A wire network of seven cells at flux 1/2 per square

1 1 · · · ·
1 1 2 3 4 5
6 2 2 3 7 7

Equal digits mark the unit squares of one cell, and thin wires follow the cells' outlines. With f = 1/2 flux quanta per square, bound the lowest eigenvalue λ of (−i d/ds − a)², where a is the vector potential along a wire and junctions are Kirchhoff. In a superconductor, λ sets the Little–Parks shift of Tc.

Bounds are rounded outwards (lower ones down, upper ones up). Percentages come from the printed bounds.

From the picture's lower left corner, the junctions are at A(2, 2), B(3, 2), C(4, 2), D(5, 2), E(0, 1), F(1, 1), G(4, 1), H(5, 1), I(6, 1), J(1, 0), K(3, 0), L(4, 0). A ring of length P whose flux is δ from an integer costs at least (2πδ/P)². Share out each wire's kinetic energy among rings:

cells enclosed | wires | P | flux | level | share | share×level ≥
2 | AB AF BK FJ JK | 8 | 3/2 | π²/64 | 1/6 | 0.0257
4 | CD CG DH GH | 4 | 1/2 | π²/16 | 1/12 | 0.0514
5 | DH DI HI | 4 | 1/2 | π²/16 | 1/12 | 0.0514
6 | EF EJ FJ | 4 | 1/2 | π²/16 | 1/12 | 0.0514
1, 2 | AB AE BK EF FJ JK | 12 | 7/2 | π²/144 | 1/6 | 0.0114
1, 6 | AE AF EJ FJ | 10 | 5/2 | π²/100 | 1/3 | 0.0328
2, 3 | AB AF BC CG FJ GL JK KL | 10 | 5/2 | π²/100 | 1/12 | 0.0082
3, 4 | BC BK CD DH GH GL KL | 8 | 3/2 | π²/64 | 1/12 | 0.0128
4, 7 | CD CG DH GL HI IL | 8 | 3/2 | π²/64 | 1/6 | 0.0257
5, 7 | DH DI GH GL IL | 8 | 3/2 | π²/64 | 1/12 | 0.0128
1, 2, 3 | AB AE BC CG EF FJ GL JK KL | 14 | 9/2 | π²/196 | 1/6 | 0.0083
3, 4, 7 | BC BK CD DH HI IL KL | 10 | 5/2 | π²/100 | 1/4 | 0.0246
1, 2, 3, 4, 6 | AB AE BC CD DH EJ GH GL JK KL | 16 | 11/2 | π²/256 | 1/4 | 0.0096

No wire's shares may exceed 1 in all, and each wire collects share×level from every ring through it. The phase θ is for later.

wire | cells beside it | ℓ | θ = 2πf∫x dy | share used | cost per probability
AB | 2 | 1 | 0 | 5/6 | 0.0257 + 0.0114 + 0.0082 + 0.0083 + 0.0096 = 0.0632
AE | 1 | 5 | 2π | 11/12 | 0.0114 + 0.0328 + 0.0083 + 0.0096 = 0.0621
AF | 1, 2 | 2 | −2π | 7/12 | 0.0257 + 0.0328 + 0.0082 = 0.0667
BC | 3 | 1 | 0 | 5/6 | 0.0082 + 0.0128 + 0.0083 + 0.0246 + 0.0096 = 0.0635
BK | 2, 3 | 2 | −6π | 2/3 | 0.0257 + 0.0114 + 0.0128 + 0.0246 = 0.0745
CD | 4 | 1 | 0 | 5/6 | 0.0514 + 0.0128 + 0.0257 + 0.0246 + 0.0096 = 0.1241
CG | 3, 4 | 1 | −4π | 1/2 | 0.0514 + 0.0082 + 0.0257 + 0.0083 = 0.0936
DH | 4, 5 | 1 | −5π | 1 | 0.0514 + 0.0514 + 0.0128 + 0.0257 + 0.0128 + 0.0246 + 0.0096 = 0.1883
DI | 5 | 2 | −6π | 1/6 | 0.0514 + 0.0128 = 0.0642
EF | 1, 6 | 1 | 0 | 5/12 | 0.0514 + 0.0114 + 0.0083 = 0.0711
EJ | 6 | 2 | 0 | 2/3 | 0.0514 + 0.0328 + 0.0096 = 0.0938
FJ | 2, 6 | 1 | −π | 1 | 0.0257 + 0.0514 + 0.0114 + 0.0328 + 0.0082 + 0.0083 = 0.1378
GH | 4, 7 | 1 | 0 | 1/2 | 0.0514 + 0.0128 + 0.0128 + 0.0096 = 0.0866
GL | 3, 7 | 1 | −4π | 5/6 | 0.0082 + 0.0128 + 0.0257 + 0.0128 + 0.0083 + 0.0096 = 0.0774
HI | 5, 7 | 1 | 0 | 1/2 | 0.0514 + 0.0257 + 0.0246 = 0.1017
IL | 7 | 3 | −6π | 1/2 | 0.0257 + 0.0128 + 0.0246 = 0.0631
JK | 2 | 2 | 0 | 5/6 | 0.0257 + 0.0114 + 0.0082 + 0.0083 + 0.0096 = 0.0632
KL | 3 | 1 | 0 | 5/6 | 0.0082 + 0.0128 + 0.0083 + 0.0246 + 0.0096 = 0.0635

The cheapest wire bounds the whole, so λ ≥ 0.0621, set by AE. From above, London's trial state has constant modulus. If its phase winds (2, 2, 1, 0, 1, 0, 1) times around the cells, its loop currents 2πj obey Kirchhoff's equations, with lengths as resistances and winding − flux as the source:

8j₁ − 2j₂ − j₆ = 2 − 2
−2j₁ + 8j₂ − 2j₃ − j₆ = 2 − 3/2
−2j₂ + 6j₃ − j₄ − j₇ = 1 − 1
−j₃ + 4j₄ − j₅ − j₇ = −1/2
−j₄ + 4j₅ − j₇ = 1 − 1/2
−j₁ − j₂ + 4j₆ = −1/2
−j₃ − j₄ − j₅ + 6j₇ = 1 − 1

Thus j ≈ (−0.0023, 0.0475, −0.0009, −0.1003, 0.0999, −0.1137, −0.0002), and Σj×(right side) ≈ 0.1807. Times 4π², over the total length 29, this gives λ ≤ 0.2460. The windings (2, 2, 1, 1, 0, 0, 1) give the next-lowest value, 0.2568.

Solving on each wire gives an exact count. The levels below k² number Σ⌊kℓ/π⌋ plus the negative pivots of the Hermitian matrix with diagonal Σ cot kℓ and off-diagonals −Σexp(iθ)/sin kℓ.

Here every kℓ is below π, so only the pivots count.

k | pivots, A to L | count
0.3443 | 3.85, 4.51, 6.42, 5.43, 3.40, 1.76, 6.29, 6.01, 3.26, 3.54, 3.41, 0.0057 | 0
0.3444 | 3.85, 4.51, 6.42, 5.42, 3.40, 1.75, 6.28, 6.00, 3.26, 3.54, 3.40, −0.0018 | 1

The count gives 0.118542 ≤ λ ≤ 0.118612. The rings reach 52% of that upper bound, and London's exceeds it by 107%.

The three methods at this and other fields:

flux f | rings' bound, best shares | λ | London's bound | windings
1/20 | 0.0194 | 0.0369 to 0.0370 | 0.0381 | (0, 0, 0, 0, 0, 0, 0)
1/10 | 0.0523 | 0.102 to 0.103 | 0.127 | (0, 1, 0, 0, 0, 0, 0)
1/5 | 0.0363 | 0.0931 to 0.0932 | 0.156 | (1, 1, 0, 0, 0, 0, 1)
3/10 | 0.0585 | 0.114 to 0.115 | 0.168 | (1, 1, 1, 0, 0, 0, 1)
2/5 | 0.0464 | 0.135 to 0.136 | 0.226 | (2, 1, 1, 0, 0, 0, 1)
1/2 | 0.0661 | 0.118542 to 0.118612 | 0.246 | (2, 2, 1, 0, 1, 0, 1)